A moment hierarchy for spins 1/2 on a polyhedron of 4 triangles and 12 pentagons

All 22 sites have spin s = 1/2. H = Σ J Sᵢ·Sⱼ over 36 bonds:
J = 1 on the path 1–2–…–19, 1–6, 1–10, 2–12, 2–20, 3–14, 4–18, 4–22, 5–16, 6–21, 7–9, 8–16, 10–15, 11–13, 14–19, 17–19, 20–21, 20–22, 21–22
It has 4,194,304 states and 24 site symmetries. Enclose its ground-state energy E₀.

Bounds are rounded outwards (lower ones down, upper ones up). Gaps and percentages come from the printed bounds.

Luttinger–Tisza. As a matrix, J + diag(μ) ⪰ 0 for μ = 2.34 on {1,3,5,15}, 3.12 on {2,4,6,10,14,16} and 1.65 on {7,8,9,11,12,13,17…22}. Then H + ½Σ μSᵢ² is a sum of squares, and E₀ ≥ −½Σ μ s(s+1) = −½(4×2.34×0.75 + 6×3.12×0.75 + 12×1.65×0.75) ≥ −17.955. With s² instead, unentangled states have ⟨H⟩ ≥ −5.985.

Or split H into solvable pieces and their symmetry images, and add up the minima. S(A) sums the spins on the sites A:
  S₂·S(1,3,12,20) ≥ −(1/2)×(2 + 1) = −1.5 [6 images]
  0.5 S(7,8,9)² ≥ 0.5×(1/2)×(3/2) = 0.375; likewise S(11,12,13)², S(17,18,19)² and S(20,21,22)²
Subtract the squares' s(s+1) terms, 6×0.75 = 4.5. So E₀ ≥ −6×1.5 + 4×0.375 − 4.5 = −12. Luttinger–Tisza's optimum would make S₂·S(1,3,12,20) ≈ −2.34, below its minimum.

Matrix-product states of spin 1 keeping 10, 30, 100 and 300 multiplets (7 s) certify E₀ ≤ −9.837, −9.992, −10.046 and −10.052. From below, minimize ⟨H⟩ over moments that obey ⟨O†O⟩ ≥ 0 for O in a growing span of operators, and two commutator conditions that any ground state meets. Quadratics are Sᵢ·Sⱼ, Sᵢ×Sⱼ and the symmetric traceless tensors SᵢᵃSⱼᵇ. Gaps are relative to the best trial energy, −10.052:
  the identity and the 22 spins, which is Luttinger–Tisza with the best μ (17 moments, <0.1 s): E₀ ≥ −17.906, gap 78%
  + quadratics on the 36 bonds (103 moments, <0.1 s): E₀ ≥ −11.354, gap 13%
  + quadratics on 108 pairs within distance 2 (564 moments, 1 s): E₀ ≥ −11.044, gap 9.9%
  + quadratics on all 231 pairs (1013 moments, 7 s): E₀ ≥ −10.807, gap 7.5%
  + ⟨[H, Sᵢ·Sⱼ×Sₖ]⟩ = 0 (1013 moments, 5 s): E₀ ≥ −10.779, gap 7.2%
  + ⟨[O†, [H, O]]⟩ ≥ 0 (1013 moments, 15 s): E₀ ≥ −10.659, gap 6.0%
  + Sᵢ(Sⱼ·Sₖ) and Sᵢ·Sⱼ×Sₖ on connected sites (2248 moments, 24 s): E₀ ≥ −10.388, gap 3.3%
So −0.4722 ≤ E₀/22 ≤ −0.4569. Entanglement gains at least −5.985 + 10.052 = 4.067, and the enclosure's width, 0.336, is 8.3% of that.

The quadratics gain 7.099 in reaching −10.807. That bound falls to −11.006 (3% of the gain lost) without Sᵢ·Sⱼ, falls to −10.961 (2% of the gain lost) without Sᵢ×Sⱼ and falls to −10.823 (under 1% of the gain lost) without the tensors.

Uncertified mean ⟨Sᵢ·Sⱼ⟩ in the last relaxation (trial state in brackets), for 126 of the 231 pairs:
  distance 1: −0.299 (−0.299) on 12 pairs like 1–2, −0.332 (−0.306) on 12 pairs like 2–12, −0.234 (−0.233) on 12 pairs like 7–8
  distance 2: 0.132 (0.140) on 6 pairs like 1–3, 0.096 (0.083) on 24 pairs like 1–7, 0.070 (0.083) on 12 pairs like 2–4, 0.032 (0.014) on 24 pairs like 2–11
  distance 3: −0.055 (−0.078) on 12 pairs like 1–4
  distance 4: −0.002 (0.017) on 12 pairs like 1–17
The pieces' gap of 19% arises as the trial state's unrounded correlations give S₂·S(1,3,12,20) ≈ −1.21 against −1.5 and 0.5 S(7,8,9)² ≈ 0.43 against 0.375.

With ⟨H⟩ at most the trial energy, quadratics and commutators certify that in any ground state ⟨Sᵢ·Sⱼ⟩, averaged over the 12 pairs like 7–8, is in [−0.25, −0.164], out of [−0.75, 0.25]. Likewise S(S+1) ≤ 9.6, so the total spin is at most 2.